A quantum Hall bilayer at total filling 1/2 of graphene's N = 2 Landau level, with bare Coulomb repulsion

Spin-polarized electrons, half in each of two infinite planes, are confined to graphene's N = 2 Landau level, at total filling ν = 1/2, with no tunnelling. Lengths are in magnetic lengths ℓ, and energies in e²/ℓ. The pair potential is v(r) = 1/r, with transform v̂(k) = 2π/k. The level's form factor is F = 1 − (3/4)x + (1/16)x², with x = k². Between the layers it is v_o = v(√(r² + d²)), for separations d = 0.6, 1.5 and 3. We bound ε, the least interaction energy per particle less the uniform mean field, in this projected model.

Bounds are rounded outwards: lower ones and their terms down, and upper ones (the trial states' energies) up. Gaps and percentages come from the printed numbers.

A particle has on average aₘ ≥ 0 partners of relative angular momentum m in its own layer, and bₘ ≥ 0 in the other. The guiding centres Rⱼ have three nonnegative structure factors s = ⟨|Σⱼσⱼ exp(ik·Rⱼ)|²⟩/N, averaged over angles. In s₊, σ = 1 and the mean density's peak is removed; in s₋, σ = ±1 by layer; and in sₓ, σ flips the layer. With [f] = ∫s f exp(−x/2) dx, x = k² and Laguerre's Lₘ(x),

aₘ = 1/2 − 2(−1)ᵐ + ([Lₘ]₊ + [Lₘ]₋)/2, bₘ = 1/2 + ([Lₘ]₊ − [Lₘ]₋)/2, [Lₘ]ₓ = (−1)ᵐ(2 − bₘ).

The last relation holds because swapping a pair's labels is, by the statistics, swapping its positions. Likewise aₘ = 0 for even m. With U_± = F²(v̂ ± v̂_o)/(8π), ε = ε₀ + ([U₊]₊ + [U₋]₋)/2, where ε₀ = −½∫(U₊ + U₋) exp(−x/2) dx = −0.35495, rounded down. Since s ≥ 0, any W ≤ U has [W] ≤ [U], and any Y ≥ 0 has [Y] ≥ 0. A certificate is a W whose moment the constraints bound from below. Interval arithmetic proves each inequality for all x > 0.

d = 0.6.
W₊ = 0.03785L₀ + 0.00325L₁ + 0.02365L₂ + 0.01935L₃ + 0.0093L₄ + 0.00095L₅ = 0.09435 − 0.15055x + 0.147x²/2 − 0.06605x³/6 + 0.01405x⁴/24 − 0.00095x⁵/120 ≤ U₊
W₋ = 0.03095L₀ + 0.00335L₁ + 0.01955L₂ + 0.01625L₃ + 0.0083L₄ + 0.00105L₅ = 0.07945 − 0.12965x + 0.1286x²/2 − 0.05995x³/6 + 0.01355x⁴/24 − 0.00105x⁵/120 ≤ U₋
Y = 0.0002L₀ − 0.0001L₁ + 0.0002L₂ + 0.0001L₄ − 0.0001L₅ = 0.0003 − 0.0002x − 0.0002x²/2 + 0.0006x³/6 − 0.0004x⁴/24 + 0.0001x⁵/120 ≥ 0

x | 0.5 | 1 | 1.6 | 1.8 | 2.1 | 4 | 6.1 | 9
U₊ | 0.2400 | 0.0378 | 0.0005 | 0.0059 | 0.0219 | 0.1626 | 0.1939 | 0.0459
W₊ | 0.0361 | 0.0069 | 0.0003 | 0.0033 | 0.0114 | 0.1054 | 0.1559 | 0.0413
U₋ | 0.0502 | 0.0110 | 0.0002 | 0.0022 | 0.0090 | 0.0874 | 0.1221 | 0.0329
W₋ | 0.0295 | 0.0047 | −0.0007 | 0.0019 | 0.0088 | 0.0858 | 0.1211 | 0.0245
Y | 0.0002 | 0.0001 | 0.00003 | 0.00004 | 0.0001 | 0.0009 | 0.0020 | 0.0032

So [W₊]₊ + [W₋]₋ − [Y]ₓ = 0.1694 − 0.1887ν + 0.0071b₀ + 0.0066a₁ + 0.0043b₂ + 0.0356a₃ + 0.0031b₃ + 0.0011b₄ + 0.002a₅, and ε ≥ −0.35495 + 0.03752 = −0.31743.

d = 1.5.
W₊ = 0.0357L₀ − 0.00005L₁ + 0.023L₂ + 0.0204L₃ + 0.01045L₄ + 0.0015L₅ = 0.091 − 0.15645x + 0.1619x²/2 − 0.0772x³/6 + 0.01795x⁴/24 − 0.0015x⁵/120 ≤ U₊
W₋ = 0.0344L₀ + 0.00005L₁ + 0.0227L₂ + 0.0203L₃ + 0.01055L₄ + 0.0016L₅ = 0.0896 − 0.15655x + 0.1629x²/2 − 0.0785x³/6 + 0.01855x⁴/24 − 0.0016x⁵/120 ≤ U₋
Y = 0.0001L₀ − 0.0001L₁ + 0.0001L₂ + 0.0001L₄ − 0.0001L₅ = 0.0001 − 0.0003x²/2 + 0.0006x³/6 − 0.0004x⁴/24 + 0.0001x⁵/120 ≥ 0

x | 0.5 | 1 | 1.6 | 1.7 | 1.9 | 4 | 6.3 | 7.3
U₊ | 0.1953 | 0.0299 | 0.0004 | 0.0019 | 0.0081 | 0.1312 | 0.1578 | 0.1233
W₊ | 0.0315 | 0.0034 | −0.00002 | 0.0018 | 0.0072 | 0.1156 | 0.1551 | 0.1222
U₋ | 0.0949 | 0.0190 | 0.0003 | 0.0015 | 0.0063 | 0.1188 | 0.1507 | 0.1191
W₋ | 0.0301 | 0.0022 | −0.0010 | 0.0008 | 0.0062 | 0.1135 | 0.1499 | 0.1162
Y | 0.0001 | 0.00003 | 0.00003 | 0.00003 | 0.00005 | 0.0007 | 0.0012 | 0.0010

So [W₊]₊ + [W₋]₋ − [Y]ₓ = 0.185 − 0.182ν + 0.0014b₀ + 0.0004b₂ + 0.0407a₃ + 0.0001b₃ + 0.0031a₅, and ε ≥ −0.35495 + 0.04700 = −0.30795.

d = 3.
W₊ = 0.0359L₀ + 0.02325L₂ + 0.0209L₃ + 0.01085L₄ + 0.0017L₅ = 0.0926 − 0.1611x + 0.16805x²/2 − 0.0813x³/6 + 0.01935x⁴/24 − 0.0017x⁵/120 ≤ U₊
W₋ = 0.0358L₀ + 0.02325L₂ + 0.0209L₃ + 0.01085L₄ + 0.0017L₅ = 0.0925 − 0.1611x + 0.16805x²/2 − 0.0813x³/6 + 0.01935x⁴/24 − 0.0017x⁵/120 ≤ U₋
Y = 0.0001L₀ ≥ 0

x | 0.5 | 1 | 1.8 | 2.2 | 4 | 6.4 | 6.5 | 9
U₊ | 0.1625 | 0.0256 | 0.0041 | 0.0206 | 0.1253 | 0.1520 | 0.1495 | 0.0394
W₊ | 0.0314 | 0.0028 | 0.0040 | 0.0187 | 0.1173 | 0.1517 | 0.1492 | 0.0241
U₋ | 0.1277 | 0.0232 | 0.0040 | 0.0201 | 0.1247 | 0.1519 | 0.1493 | 0.0394
W₋ | 0.0313 | 0.0027 | 0.0039 | 0.0186 | 0.1172 | 0.1516 | 0.1491 | 0.0240
Y | 0.0001 | 0.0001 | 0.0001 | 0.0001 | 0.0001 | 0.0001 | 0.0001 | 0.0001

So [W₊]₊ + [W₋]₋ − [Y]ₓ = 0.1892 − 0.1852ν + 0.0002b₀ + 0.0418a₃ + 0.0034a₅, and ε ≥ −0.35495 + 0.04830 = −0.30665.

Upper bounds come from Hartree–Fock states. In a coherent one every electron is in the layers' even superposition, and in a staggered one each layer has its own shifted copy of the pattern.

State | d = 0.6 | d = 1.5 | d = 3
coherent uniform occupation | −0.1523 | −0.1349 | −0.1205
coherent stripes | −0.2627 (period 5.6) | −0.2346 (period 5.6) | −0.2091 (period 5.6)
coherent triangular Wigner crystal | −0.2470 | −0.2224 | −0.1976
coherent triangular crystal of 2-particle bubbles | −0.2617 | −0.2342 | −0.2087
coherent triangular crystal of 3-particle bubbles | −0.2628 | −0.2351 | −0.2095
coherent triangular crystal of 4-particle bubbles | −0.2560 | −0.2298 | −0.2051
staggered stripes | −0.2504 (period 8.8) | −0.2499 (period 5.6) | −0.2498 (period 5.5)
staggered triangular Wigner crystal | −0.2697 | −0.2697 | −0.2697
staggered square Wigner crystal | −0.2652 | −0.2669 | −0.2673
staggered square crystal of 2-particle bubbles | −0.2758 | −0.2652 | −0.2588

Optimized lower bounds follow, first from the pair constraints up to a given m, and last with one group of them left out.

Constraints | d = 0.6 | d = 1.5 | d = 3 | Time
s ≥ 0 alone | −0.3550 | −0.3550 | −0.3550 | –
m ≤ 1 | −0.3550 | −0.3550 | −0.3550 | 0.1 s
m ≤ 3 | −0.3384 | −0.3367 | −0.3366 | 0.2 s
m ≤ 5 | −0.3161 | −0.3072 | −0.3063 | 0.2 s
m ≤ 7 | −0.3157 | −0.3072 | −0.3062 | 0.5 s
m ≤ 11 | −0.3147 | −0.3068 | −0.3059 | 0.5 s
m ≤ 15 | −0.3146 | −0.3066 | −0.3055 | 0.6 s
m ≤ 19 | −0.3145 | −0.3065 | −0.3054 | 0.8 s
m ≤ 19 without the statistics' zeros | −0.3156 | −0.3067 | −0.3056 | –
m ≤ 18 without aₘ ≥ 0 | −0.3530 | −0.3528 | −0.3528 | –
m ≤ 19 without bₘ ≥ 0 | −0.3167 | −0.3069 | −0.3054 | –
m ≤ 19 without sₓ ≥ 0 | −0.3145 | −0.3065 | −0.3054 | –

With gaps relative to the best trial energy:
At d = 0.6, −0.3145 ≤ ε ≤ −0.2758 (14%).
At d = 1.5, −0.3065 ≤ ε ≤ −0.2697 (14%).
At d = 3, −0.3054 ≤ ε ≤ −0.2697 (13%).

The first amplitudes at the relaxations' optima are uncertified, and 0 means under 0.0005.

m | 0 | 1 | 2 | 3 | 4 | 5 | 6 | 7
pseudopotential Vₘ in a layer | 0.545 | 0.400 | 0.394 | 0.346 | 0.291 | 0.244 | 0.218 | 0.199
d = 0.6, Vₘ across | 0.445 | 0.367 | 0.336 | 0.300 | 0.265 | 0.236 | 0.213 | 0.196
d = 0.6, aₘ | 0 | 0.001 | 0 | 0 | 0 | 0.96 | 0 | 4.33
d = 0.6, bₘ | 0 | 1.85 | 0 | 0 | 0.15 | 1.54 | 0 | 0
d = 1.5, Vₘ across | 0.345 | 0.305 | 0.278 | 0.254 | 0.232 | 0.214 | 0.198 | 0.185
d = 1.5, aₘ | 0 | 0.11 | 0 | 0 | 0 | 0 | 0 | 5.51
d = 1.5, bₘ | 0 | 1.63 | 0 | 0 | 1.07 | 1.14 | 0 | 0
d = 3, Vₘ across | 0.245 | 0.228 | 0.213 | 0.200 | 0.188 | 0.178 | 0.169 | 0.161
d = 3, aₘ | 0 | 0.11 | 0 | 0 | 0 | 0 | 0 | 5.50
d = 3, bₘ | 0 | 1.55 | 0 | 0 | 1.35 | 1.02 | 0.10 | 0